The magnetization curve of the spin-(3/2, ½, 3/2) Heisenberg trimerized chain

Each cell n ∈ ℤ has spins aₙ, bₙ and cₙ of lengths 3/2, ½ and 3/2 (ħ = 1), and

H = H₀ − h Sᶻ_total, with H₀ = Σₙ [aₙ·bₙ + bₙ·cₙ − 0.5 cₙ·aₙ₊₁].

Bound M, the ground state's Sᶻ per cell, for h ≥ 0.

Bounds on energies, M and h are rounded outwards (lower ones down, upper ones up). Widths come from the printed bounds.

Let e(h) be the ground-state energy per cell. At h = 2.7, the translates of

K = 0.25 a₁·b₁ + 0.75 a₂·b₂ + b₁·c₁ − 0.5 c₁·a₂ − 0.25 aᶻ₁ − 2.45 aᶻ₂ − 1.5 bᶻ₁ − 1.2 bᶻ₂ − 2.7 cᶻ₁

add up to H. The lowest sectors of K begin at −9.155 for total Sᶻ = 3/2 (38 states), −9.493 for 5/2 (25), −9.8071 for 7/2 (13) and −9.730 for 9/2 (5). So e(2.7) ≥ −9.8071.

Below, L ≤ e comes in the same way from clusters of up to seven spins, with optimized weights. These are separate certificates, which are not printed, and L(2.7) = −9.79982 improves on the bound from K. A matrix-product state with ⟨H₀⟩ ≤ ε and magnetization m (both rounded safely) gives e ≤ U = ε − hm, rounded up. Reversing all spins shows that M ≥ 0 for h > 0. A ground state at h is a trial state at h′, so (h′ − h)M ≤ U(h) − L(h′), and the best h′ on each side gives the last column. A cluster certificate proves M = 3.5 for h > 3.501.

h | ε | m | U | L | proved M
0 | −3.0496 | 2.5 | −3.0496 | −3.0597 | within ±2.51
0.3 | −3.0496 | 2.5 | −3.7996 | −3.8034 | 2.466 to 2.501
0.6 | −3.0496 | 2.5 | −4.5496 | −4.5517 | 2.487 to 2.501
0.9 | −3.04968 | 2.5 | −5.29968 | −5.30059 | 2.4938 to 2.5001
1.2 | −3.04968 | 2.5 | −6.04968 | −6.05008 | 2.4969 to 2.5001
1.5 | −3.04968 | 2.5 | −6.79968 | −6.79987 | 2.4986 to 2.5002
1.8 | −3.04968 | 2.5 | −7.54968 | −7.54982 | 2.49936 to 2.50016
2.1 | −3.04968 | 2.5 | −8.29968 | −8.2998 | 2.49968 to 2.50024
2.4 | −3.04968 | 2.5 | −9.04968 | −9.0498 | 2.49978 to 2.50037
2.7 | −3.04968 | 2.5 | −9.79968 | −9.79982 | 2.49984 to 2.50074
3 | −3.04968 | 2.5 | −10.54968 | −10.5499 | 2.4998 to 2.5027
3.3 | −3.04968 | 2.5 | −11.29968 | −11.30047 | 2.49 to 3.09
3.6 | 0.375 | 3.5 | −12.225 | −12.225 | 3.5

The trial energy −3.04968 − 2.5h exceeds L(0.3) by at most 0.00372 and L(3) by at most 0.00022, so 2.5 − 0.00372/(h − 0.3) ≤ M ≤ 2.5 + 0.00022/(3 − h) in between. For 0.825 ≤ h ≤ 2.475, this keeps M within 2.4929 to 2.5005, where 5/2 is 5/7 of saturation. The trial state at h = 0.9 has, averaged over n, ⟨aᶻₙ⟩ = 1.444, ⟨bᶻₙ⟩ = −0.389, ⟨cᶻₙ⟩ = 1.444, ⟨aₙ·bₙ⟩ = −0.989, ⟨bₙ·cₙ⟩ = −0.989 and ⟨cₙ·aₙ₊₁⟩ = 2.142.

At h = 1.8, the rows 1.5 and 2.7 give (−6.79987 + 7.54968)/0.3 ≤ M ≤ (−7.54968 + 9.79982)/0.9. That interval depends on the cluster (a run of sites in the order a₁, b₁, c₁, a₂, …) as follows. The row a₁…b₂ beats the −9.8071 of K on the same cluster, because K has simple weights in place of the optimal ones.

best of up to three clusters of each length, by the sum of both L | L(1.5) | L(2.7) | M(1.8) | width, as a part of saturation | time
a₁…a₂ | −6.813 | −9.83 | 2.455 to 2.534 | 2.3% | 0.08 s
a₁…b₂ | −6.8065 | −9.802 | 2.477 to 2.503 | 0.74% | 0.1 s
b₁…a₃ | −6.8011 | −9.8011 | 2.4952 to 2.5016 | 0.18% | 0.2 s
first table (up to 7 spins) | −6.79987 | −9.79982 | 2.49936 to 2.50016 | 0.023% | 0.5 s

The rounded table can't prove an exactly flat plateau, but it limits how wide one can be. A state of magnetization M has ⟨H₀⟩ ≥ L + hM for every row of the first table. To be a ground state it must lie at or below every trial energy, which is possible only between the fields listed here for chosen values of M.

M | ⟨H₀⟩ ≥ | lowest h | highest h
1/2 | −3.0597 | 0 | (−3.04968 + 3.0597)/(2.5 − 0.5) ≤ 0.01
3/2 | −3.0597 | 0 | (−3.04968 + 3.0597)/(2.5 − 1.5) ≤ 0.02
5/2 | −3.0498 | 0 | (0.375 + 3.0498)/(3.5 − 2.5) ≤ 3.43